7 repelling beads joined by 9 springs

Classical beads a to g move in three dimensions. Each of the springs ab, af, bc, cd, ce, cf, cg, de, ef has the energy r²/2, and each of the 21 pairs of beads adds 1/r³, r being their distance. Springs can cross. Enclose the lowest energy E₀.

Bounds are rounded outwards (lower ones down, upper ones up), the best c down, and energies in other dimensions up. Gaps come from the printed bounds.

For any w > 0, 1/r³ ≥ m(w) − wr²/2 with m = (5/2)(w/3)^(3/5), and equality at w = 3/r⁵. Giving each pair a weight w leaves Σ m(w) plus a quadratic form in the positions, with the matrix Ω = L − L(w), where L is the springs' graph Laplacian and L(w) that of the weights. So Ω ⪰ 0 proves E₀ ≥ Σ m(w).

Equal weights. The degrees are 2, 2, 5, 2, 3, 3, 1, and det(λ − L) = λ(λ⁶ − 18λ⁵ + 125λ⁴ − 426λ³ + 746λ² − 632λ + 203). Its lowest nonzero root, 0.889, must cover the eigenvalue 7w of L(w), so w = 0.127 and E₀ ≥ 7.87.

Paths. There are 9, 10, 2 pairs at graph distances D = 1, 2, 3. Try w = c/D⁵. By Cauchy–Schwarz a pair's r² is at most D times the sum of r² along a shortest path, so it loads each spring there by c/D⁴, shared equally among such paths. The eight heaviest loads, divided by c, are
cg: 1 + 4/16 + 1/81 = 1.2623
bc: 1 + 4/16 + (5/6)/81 = 1.2603
cf: 1 + (5/2)/16 + (5/6)/81 = 1.1665
cd: 1 + (5/2)/16 + (2/3)/81 = 1.1645
af: 1 + 2/16 + (7/6)/81 = 1.1394
ce: 1 + 2/16 = 1.125
ef: 1 + (3/2)/16 + (1/3)/81 = 1.0979
ab: 1 + 1/16 + (5/6)/81 = 1.0728
Loads up to 1 keep Ω ⪰ 0, so c ≈ 0.7922. The unrounded c gives m ≈ 1.1245, 0.1406, 0.0416 and E₀ ≥ 11.60. Testing Ω directly allows c = 0.8586, for 12.18.

Free weights. E is convex in the Gram matrix of the beads, so its minimum in 6 dimensions is easy to find, and its unrounded distances give the best w, here rounded down.
pairs | D | r | w | m
ab | 1 | 1.289 | 0.844 | 1.16808
af | 1 | 1.303 | 0.8 | 1.13115
bc | 1 | 1.367 | 0.628 | 0.97823
cd | 1 | 1.320 | 0.748 | 1.08645
ce | 1 | 1.283 | 0.863 | 1.18379
cf | 1 | 1.331 | 0.717 | 1.05920
cg | 1 | 1.347 | 0.675 | 1.02153
de | 1 | 1.248 | 0.991 | 1.28621
ef | 1 | 1.264 | 0.929 | 1.23730
ac | 2 | 1.976 | 0.0995 | 0.32386
ae | 2 | 2.451 | 0.0339 | 0.16974
bd | 2 | 2.414 | 0.0365 | 0.17744
be | 2 | 2.397 | 0.0378 | 0.18120
bf | 2 | 1.755 | 0.18 | 0.46220
bg | 2 | 2.130 | 0.0684 | 0.25864
df | 2 | 2.186 | 0.06 | 0.23909
dg | 2 | 2.113 | 0.0712 | 0.26494
eg | 2 | 2.331 | 0.0435 | 0.19713
fg | 2 | 2.426 | 0.0357 | 0.17509
ad | 3 | 3.026 | 0.0118 | 0.09011
ag | 3 | 2.932 | 0.0138 | 0.09899
Ω has the diagonal 0.197, 0.205, 1.27, 0.082, 0.102, 0.278, 0.092, and exact elimination finds only the positive pivots 0.197, 0.08, 0.168, 0.003, 0.004, 0.0009. So E₀ ≥ 12.7903. Weights of 14 digits (<0.01 s) give 12.796660, and with the best of 150 descents in 3D,
12.796660 ≤ E₀ ≤ 12.796661.

Relative to the upper bound, the gap is 38% with equal weights, 9.4% with paths, 4.8% with the best c and under 0.0001% with free weights. The relaxed optimum spans 3 dimensions (numerically), with Σx² = 6.66, 3.84, 1.32 along its principal axes. The best energies found in 1D (20.6142) and in 2D (12.8575) obey the same bound.